Stretching zero-point energy of KrHXe⁺

Consider the 2 bonds of KrHXe⁺, leaving out all other motion: 1 is Kr–H (1.861 Å, a = 1.66 Å⁻¹); 2 is Xe–H (1.758 Å, a = 1.64 Å⁻¹). With Δrᵢ a bond's extension and aᵢ its Morse parameter, let xᵢ = aᵢΔrᵢ ∈ ℝ, pᵢ = −i∂/∂xᵢ and yᵢ = 1 − exp(−xᵢ). Wilson's kinetic matrix and B3LYP/def2-TZVPP force constants, rounded and without couplings under 0.4%, give symmetric matrices g and f. In cm⁻¹, H = p·gp + y·fy, with

p·gp = 46.6p₁² + 45.3p₂² − 91p₁p₂,
y·fy = 5180y₁² + 14500y₂² + 11000y₁y₂.

Bound its lowest eigenvalue E. All claims are about this model, not about experiment.

Bounds, including any figure marked "at least" or "at most", are rounded outwards (lower ones down, upper ones up); within lower bounds, ε and d·η/2 are rounded up, and the bonds' energies down, while the full N is shrunk slightly. The percentages below come from the printed numbers.

Uncoupled, each bond would be a Morse oscillator with energy √(gᵢᵢfᵢᵢ) − gᵢᵢ/4, in all 479.663 + 799.138 = 1278.801. Since |2gᵢⱼpᵢpⱼ| ≤ ε(gᵢᵢpᵢ² + gⱼⱼpⱼ²) for ε = |gᵢⱼ|/√(gᵢᵢgⱼⱼ), and likewise for f, paying for the cross terms leaves the shares (0.009, 0.009) of the gᵢᵢ and (0.365, 0.365) of the fᵢᵢ. So E ≥ 28.05 + 46.34 = 74.39, and with one quantum in bond 1 the next level is at least 129.87.

Completing a square with any vector field F(x) gives p·gp ≥ div F − F·g⁻¹F. Take F = N(y − η) for a matrix N with diagonal d, so that div F = Σdᵢ(1 − yᵢ), and put η = f⁻¹d/2. What remains is a quadratic form, and

E ≥ tr N − d·η/2 whenever f − Nᵀg⁻¹N ⪰ 0.

For N = diag(58.2, 106.7) that matrix has the pivots 1410, 12.2, and E ≥ 164.9 − 0.23. The choice N = √(gf) makes the matrix vanish. Its trace is half the sum of the harmonic frequencies 136.4, 1253.9, which before their rounding is at least 695.14. It has d = (48.74, 646.40) and η = (−0.0317, 0.0343), whose unrounded values give d·η/2 ≤ 10.33. A rounded version that passes the test exactly is N = [48.74, −580.37; 19.36, 646.39], which gives 684.8.

From above, take the product of exp(−bᵢ(1 − mᵢ)xᵢ + bᵢyᵢ), with b = (10.54, 17.89) and means ⟨y⟩ = m = (0.0297, 0.0167). Its energy is 636.73 (kinetic) + 636.92 (variances) + 14.07 (m·fm). Ritz's method multiplies it by polynomials in y. Each distance below is to the best opposite bound, 684.81 or 701.1, relative to the anharmonic correction 10.33.

method | bound | distance | time
N diagonal | ≥ 164.67 | 5190% | 20 ms
N full (4 entries) | ≥ 684.81 | 158% | 2 ms
degree 0 (1 function) | ≤ 1287.8 | 5840% | 10 ms
degree 2 (6 functions) | ≤ 944.3 | 2510% | 20 ms
degree 4 (15 functions) | ≤ 844.2 | 1540% | 10 ms
degree 6 (28 functions) | ≤ 798.4 | 1100% | 10 ms
degree 8 (45 functions) | ≤ 764.8 | 774% | 20 ms
degree 12 (91 functions) | ≤ 729.9 | 436% | 20 ms
degree 16 (153 functions) | ≤ 716.8 | 310% | 20 ms
degree 24 (325 functions) | ≤ 705.6 | 201% | 20 ms
degree 40 (861 functions) | ≤ 701.1 | 158% | 50 ms

Temple's inequality cannot start, since 129.87 is 571 below the trial energy. So 684.81 ≤ E ≤ 701.1 for KrHXe⁺, and the uncoupled value is too high by at least 570.

Relative to the diagonal, bonds 1 and 2 are coupled by −0.990 in g and 0.635 in f, and their y's have correlation −0.890 in the Ritz state. Ignoring it costs at most 540 from below (N diagonal) and at most 610 from above (a product).

Gaps and ratios use the printed bounds unless stated. Intermediate decimals and uncertified values are each rounded from full precision. The final lower bound is that of the full N, kept to eight decimals. The rounded N that is printed proves less.